Two qubits with XX coupling, and two modes with transverse and quadrature coupling

With Pauli matrices X, Y, Z and untruncated oscillators a and b, in units of a's quantum,
H = 1.5(Z₁ + Z₂) + 0.5X₁X₂ + a†a + 0.5b†b + 0.4(X₁ − X₂)(a + a†) + [(0.6iY₁ + 0.3iY₂)b† + h.c.].
Bound the ground energy E from below, by sums of squares and by constraints on the ground state's moments.

Bounds are rounded outwards (lower ones down, upper ones up). Gaps and percentages come from the printed numbers, unless stated otherwise.

H is real and commutes with Z₁Z₂(−1)^(a†a + b†b). A Ritz state with up to 16 quanta gives E ≤ −3.34102555, which is S ≈ 0.300 below the uncoupled level at −3.041. Dropping the squares A†A with A = 0.4(X₁ − X₂) + a and 0.5A†A with A = 1.2iY₁ + 0.6iY₂ + b leaves −1.22 + 1.5(Z₁ + Z₂) + 0.82X₁X₂ − 0.72Y₁Y₂, so E ≥ −4.5922, a gap of 4.2 S.

Any other squares A†A may be dropped too, if what remains acts on the qubits alone. Letting A combine a, a†, b, b† and qubit operators of the same symmetry gives −3.4002, closing 95% of that gap. Further terms in A, the best pair first, with the runners-up in brackets:
Z₁b and Z₁b†: −3.3609, 98% closed (in their place, the pair with Z₁Z₂b would reach about −3.3737 and that with Z₁a −3.3784).
Z₁Z₂a and Z₁Z₂a†: −3.3522, 99% closed (in their place, the pair with Z₂b would reach about −3.3535 and that with Z₁Z₂b −3.3544).

Pruned and rounded, such a certificate is H = R + Σ Qᵢⱼvᵢ†vⱼ, with Q positive semidefinite and given by its lower triangle:
v = (X₁, iY₁, X₂, iY₂, Z₁X₂, iZ₁Y₂, a, a†, Z₁b, Z₁b†),
Q = [0.9; −0.76, 0.71; −0.06, 0.14, 0.42; 0.2, −0.28, −0.37, 0.39; −0.3, 0.24, −0.12, 0.05, 0.17; 0.35, −0.26, 0.16, −0.08, −0.19, 0.24; 0.25, −0.17, −0.27, 0.16, 0.01, 0, 0.91; 0.15, −0.17, −0.13, 0.16, −0.01, 0, 0, 0.09; 0.36, −0.23, 0.05, −0.01, −0.12, 0.16, 0.02, 0.03, 0.34; −0.24, 0.23, −0.05, −0.01, 0.12, −0.14, −0.03, −0.02, 0, 0.16].
Expanding reproduces H's terms with oscillators, for example:
X₁a: 0.25 + 0.15 = 0.4
X₂a: −0.27 − 0.13 = −0.4
iY₁b: −0.36 − 0.24 = −0.6
iY₂b: −0.16 − 0.14 = −0.3
a†a: 0.91 + 0.09 = 1
b†b: 0.34 + 0.16 = 0.5
iY₁a: 0.17 − 0.17 = 0
iY₂a: −0.16 + 0.16 = 0
X₁b: −0.23 + 0.23 = 0
X₂b: −0.12 + 0.12 = 0
What remains is R = −3.08 + 0.38(Z₁ + Z₂) + 0.14(X₁X₂ − Y₁Y₂) + 0.42Z₁Z₂, whose lowest eigenvalue gives E ≥ −3.5. This short version closes 87% of the first gap.

Allowing every A that is linear in the oscillators is the same as minimizing ⟨H⟩ over moments of degree 2 with all ⟨A†A⟩ ≥ 0, and gives −3.3455. An eigenstate also has ⟨[H, O]⟩ = 0, which that optimum violates. Of the most violated cases, these four gain most, with shares from unrounded bounds:
[H, iY₁Z₂b] = 0.6Z₂ − 0.3iY₁X₂ + 3X₁Z₂b − 0.5iY₁Z₂b − 0.8(Y₁Y₂ab + Y₁Y₂a†b + Z₁Z₂ab + Z₁Z₂a†b) + 0.6i(Y₁X₂b² − Y₁X₂b†b) has the mean 0.055. Imposed alone, it closes 28% of what is left.
[H, iZ₁Y₂b] = 0.3Z₁ − 0.6iX₁Y₂ + 3Z₁X₂b − 0.5iZ₁Y₂b + 0.8(Y₁Y₂ab + Y₁Y₂a†b + Z₁Z₂ab + Z₁Z₂a†b) + 1.2i(X₁Y₂b² − X₁Y₂b†b) has the mean 0.059. Imposed alone, it closes 23% of what is left.
[H, iY₁b] = 0.6 + 0.3Y₁Y₂ + 3X₁b − 0.5iY₁b − Z₁X₂b − 0.8(Z₁ab + Z₁a†b) has the mean −0.030. Imposed alone, it closes 12% of what is left.
[H, iY₂b] = 0.3 + 0.6Y₁Y₂ + 3X₂b − 0.5iY₂b − X₁Z₂b + 0.8(Z₂ab + Z₂a†b) has the mean 0.026. Imposed alone, it closes 11% of what is left.
A ground state has ⟨O†[H, O]⟩ ≥ 0 as well, since O cannot lower its energy. The cases that limit the fourth moments are
O = a²: ⟨0.8(X₁a†²a − X₂a†²a) + 2a†²a²⟩ ≤ 0.
O = ab: ⟨0.6iY₁a†b†a + 0.3iY₂a†b†a + 0.4(X₁a†b†b − X₂a†b†b) + 1.5a†b†ab⟩ ≤ 0.
O = b²: ⟨1.2iY₁b†²b + 0.6iY₂b†²b + b†²b²⟩ ≤ 0.

In the table O runs over the products whose commutator fits the degree, and ⟨Oᵢ†[H, Oⱼ]⟩ is a positive matrix.
constraints | moments | lower bound | gap/S | time
degree 2: squares | 65 | −3.3455 | 0.015 | 20 ms
and [H, O] | 65 | −3.34131 | 9.5e-4 | 20 ms
and O†[H, O] | 65 | −3.34131 | 9.5e-4 | 40 ms
degree 4: squares alone | 291 | −3.3455 | 0.015 | 0.3 s
and O†[H, O] for O = a², ab, b² | 291 | −3.34137 | 0.0011 | 0.2 s
and [H, O] | 291 | −3.341056 | 1.0e-4 | 0.3 s
and O†[H, O] | 291 | −3.34102561 | 2.0e-7 | 1 s
Squares of degree 4 alone gain nothing, as their quartic terms cannot cancel. The solver's residuals are bounded with the ground state's ‖aᵏψ‖ ≤ 0.8ᵏ and ‖bᵏψ‖ ≤ 1.8ᵏ, which follow from taking those powers for O. Maximizing ⟨H⟩ under the last row's constraints gives E ≤ −3.341007 with no trial state.

With ⟨H⟩ held below the Ritz bound, the sixth row encloses these moments of the equal mixture of ground states:
moment | first row's optimum (uncertified) | proved
⟨Z₁⟩ | −0.817 | [−0.8335, −0.8327]
⟨Z₂⟩ | −0.907 | [−0.9082, −0.9080]
⟨X₁X₂⟩ | −0.208 | [−0.2070, −0.2067]
⟨X₁a⟩ | −0.144 | [−0.1468, −0.1465]
⟨X₂a⟩ | 0.157 | [0.1546, 0.1548]
⟨iY₁b⟩ | 0.427 | [0.376, 0.379]
⟨iY₂b⟩ | 0.245 | [0.233, 0.235]
⟨a²⟩ | 0.121 | [0.1204, 0.1206]
⟨a†a⟩ | 0.046 | [0.0447, 0.0450]